Building a superpotential for a Cornell potential with a softened coupling for strangeonium, one function at a time

In the continuum in three dimensions, H = −2∇² + V(r), in GeV and GeV⁻¹, for two quarks of mass 0.5, with V(r) = −0.6(1 − e^(−4r))/r + 0.16r. Bound the lowest level E with ℓ = 2 and with ℓ = 4 by factorizing H. Errors are relative to the kinetic energy.

Bounds are rounded outwards (lower ones down, upper ones up). Errors come from the printed numbers, unless stated otherwise.

For ℓ = 2 and any φ(r), let A = d/dr − 3/r + φ. On reduced radial functions H = 2A†A + L, where L = V + 2(φ′ + 6φ/r − φ²), so E ≥ inf L (Barta), as A†A ≥ 0. If the solution of Au = 0 has a finite norm and energy, it gives the upper bound ⟨L⟩. Maximizing inf L is a convex problem. Of 32 candidate terms, each step adds the one that does best and can be rounded and proved in interval arithmetic, with near ties going to the shorter formula. A few of the others, picked by rank, are compared with it, using unrounded and uncertified optima. The tables give each step's bounds, L at a few radii, and the time to round and prove the lower bound. Errors are measured from the middle of the node count's interval.

1. Alone, √r leaves an error of 5.6%. Using √(2 + r) instead would make it 1.7 times as large, and using r/√(4 + r²) instead would make it 3.2 times as large. With φ = 0.21√r, L = −0.6/r + 2.73/√r + 0.0718r + 0.6e^(−4r)/r ≥ 1.444, tightest at r ≈ 6.3. Here u = r³ exp(−0.14r^(3/2)).
2. Adding r/√(400 + r²) removes 97% of the error. That gain would be 92% as large with r/(400 + r²), under 1% with a constant and under 1% with 1/r. With φ = 0.116√r + 0.7686r/√(400 + r²), L = −0.6/r + 1.508/√r + 0.133088r + 10.7604/√(400 + r²) − 0.3566304r^(3/2)/√(400 + r²) − 1.18149192r²/(400 + r²) − 1.5372r²/(400 + r²)^(3/2) + 0.6e^(−4r)/r ≥ 1.47449, tightest at r ≈ 5.0 and 9.6. Here u = r³ exp(−29r^(3/2)/375 − 0.7686√(400 + r²)).
3. Adding r/(4 + r²) removes 67% of the error. That gain would be 90% as large with r/√(25 + r²), 1.2% with 1/(5 + r) and under 1% with 1/r. With φ = 0.133√r + 0.66r/√(400 + r²) − 0.0744r/(4 + r²), φ′ = 0.0665/√r + 264/(400 + r²)^(3/2) + 0.0744(2 + r)(r − 2)/(4 + r²)² and L ≥ 1.47515, tightest at r ≈ 4.5 and 7.6.
4. Adding r e^(−0.0025r²) removes 78% of the error. That gain would be 92% as large with r/(400 + r²). With φ = 0.143√r + 0.697r/√(400 + r²) − 0.10419r/(4 + r²) − 0.005564r e^(−0.0025r²), φ′ = 0.0715/√r + 278.8/(400 + r²)^(3/2) + 0.10419(2 + r)(r − 2)/(4 + r²)² + 0.00002782(r² − 200)e^(−0.0025r²) and L ≥ 1.475403, tightest at r ≈ 2.5, 5.5 and 9.0.
5. Adding r/(100 + r²) removes 82% of the error. That gain would be 94% as large with r/√(100 + r²). With φ = 0.127√r + 0.8397r/√(400 + r²) − 0.0666r/(4 + r²) − 0.010716r e^(−0.0025r²) + 0.47177r/(100 + r²), φ′ = 0.0635/√r + 335.88/(400 + r²)^(3/2) + 0.0666(2 + r)(r − 2)/(4 + r²)² + 0.00005358(r² − 200)e^(−0.0025r²) − 0.47177(10 + r)(r − 10)/(100 + r²)² and L ≥ 1.475462, tightest at r ≈ 3.2, 5.6 and 8.5.

A validated node count gives 1.475474753 < E < 1.475474754, with a kinetic energy near 0.561.
step | lower | error | upper | error | L(2) | L(4.4) | L(6.2) | L(8.3) | L(10) | time
1 | 1.444 | 5.6% | 1.4772 | 0.31% | 1.774 | 1.481 | 1.445 | 1.471 | 1.521 | 8 ms
2 | 1.47449 | 0.18% | 1.4754791 | 0.00077% | 1.5053 | 1.47485 | 1.47493 | 1.47486 | 1.47457 | 40 ms
3 | 1.47515 | 0.058% | 1.4754768 | 0.00036% | 1.47954 | 1.47517 | 1.47523 | 1.47522 | 1.47671 | 60 ms
4 | 1.475403 | 0.013% | 1.475474827 | 0.000013% | 1.476218 | 1.475475 | 1.475424 | 1.475424 | 1.475486 | 0.1 s
5 | 1.475462 | 0.0023% | 1.475474764 | 1.9×10⁻⁶% | 1.47653 | 1.475468 | 1.475463 | 1.475463 | 1.475465 | 0.1 s

Refitting without one term multiplies the final unrounded error by 1300 (√r), 33 (r/√(400 + r²)), 13 (r/(4 + r²)), 11 (r e^(−0.0025r²)) and 5.8 (r/(100 + r²)). At step 5 the dual optimum (uncertified), the lowest-energy distribution that these terms can't rule out, puts probabilities 0.116, 0.519, 0.350 and 0.015 at r ≈ 3.22, 5.53, 8.37 and 12.7. Its ⟨r⟩ ≈ 6.36 and ⟨V⟩ ≈ 0.914 compare with the true 6.36 and 0.914.

For ℓ = 4, L = V + 2(φ′ + 10φ/r − φ²).

1. Alone, √r leaves an error of 3.9%. Using √(2 + r) instead would make it 1.5 times as large, and using r/√(4 + r²) instead would make it 3.2 times as large. With φ = 0.205√r, L = −0.6/r + 4.305/√r + 0.07595r + 0.6e^(−4r)/r ≥ 2.051, tightest at r ≈ 8.7. Here u = r⁵ exp(−41r^(3/2)/300).
2. Adding r/(25 + r²) removes 96% of the error. That gain would be 99.8% as large with r/√(400 + r²). With φ = 0.245√r − 1.42r/(25 + r²), L = −0.6/r + 5.145/√r + 0.03995r − 31.24/(25 + r²) + 1.3916r^(3/2)/(25 + r²) + 1.6472r²/(25 + r²)² + 0.6e^(−4r)/r ≥ 2.0791, tightest at r ≈ 6.3 and 10. Here u = r⁵ (25 + r²)^(0.71) exp(−49r^(3/2)/300).
3. Adding r e^(−0.0025r²) removes 18% of the error. That gain would be 335% as large with r/√(4 + r²) (which couldn't be rounded and proved). With φ = 0.256√r − 1.46r/(25 + r²) − 0.00395r e^(−0.0025r²), φ′ = 0.128/√r + 1.46(5 + r)(r − 5)/(25 + r²)² + 0.00001975(r² − 200)e^(−0.0025r²) and L ≥ 2.07929, tightest at r ≈ 6.8 and 11.

A validated node count gives 2.0801744 < E < 2.0801745, with a kinetic energy near 0.741.
step | lower | error | upper | error | L(4) | L(6.7) | L(8.7) | L(10) | L(11) | time
1 | 2.051 | 3.9% | 2.0821 | 0.26% | 2.306 | 2.082 | 2.051 | 2.061 | 2.079 | 9 ms
2 | 2.0791 | 0.15% | 2.080185 | 0.0014% | 2.1076 | 2.0793 | 2.0796 | 2.0792 | 2.0793 | 30 ms
3 | 2.07929 | 0.12% | 2.080188 | 0.0018% | 2.1161 | 2.07933 | 2.07962 | 2.07942 | 2.07930 | 60 ms

At step 3 the dual optimum (uncertified), the lowest-energy distribution that these terms can't rule out, puts probabilities 0.5241 and 0.4759 at r ≈ 6.852 and 10.96. Its ⟨r⟩ ≈ 8.81 and ⟨V⟩ ≈ 1.34 compare with the true 8.82 and 1.34.

These factorizations alone put the excitation energy between 0.60381 and 0.60473.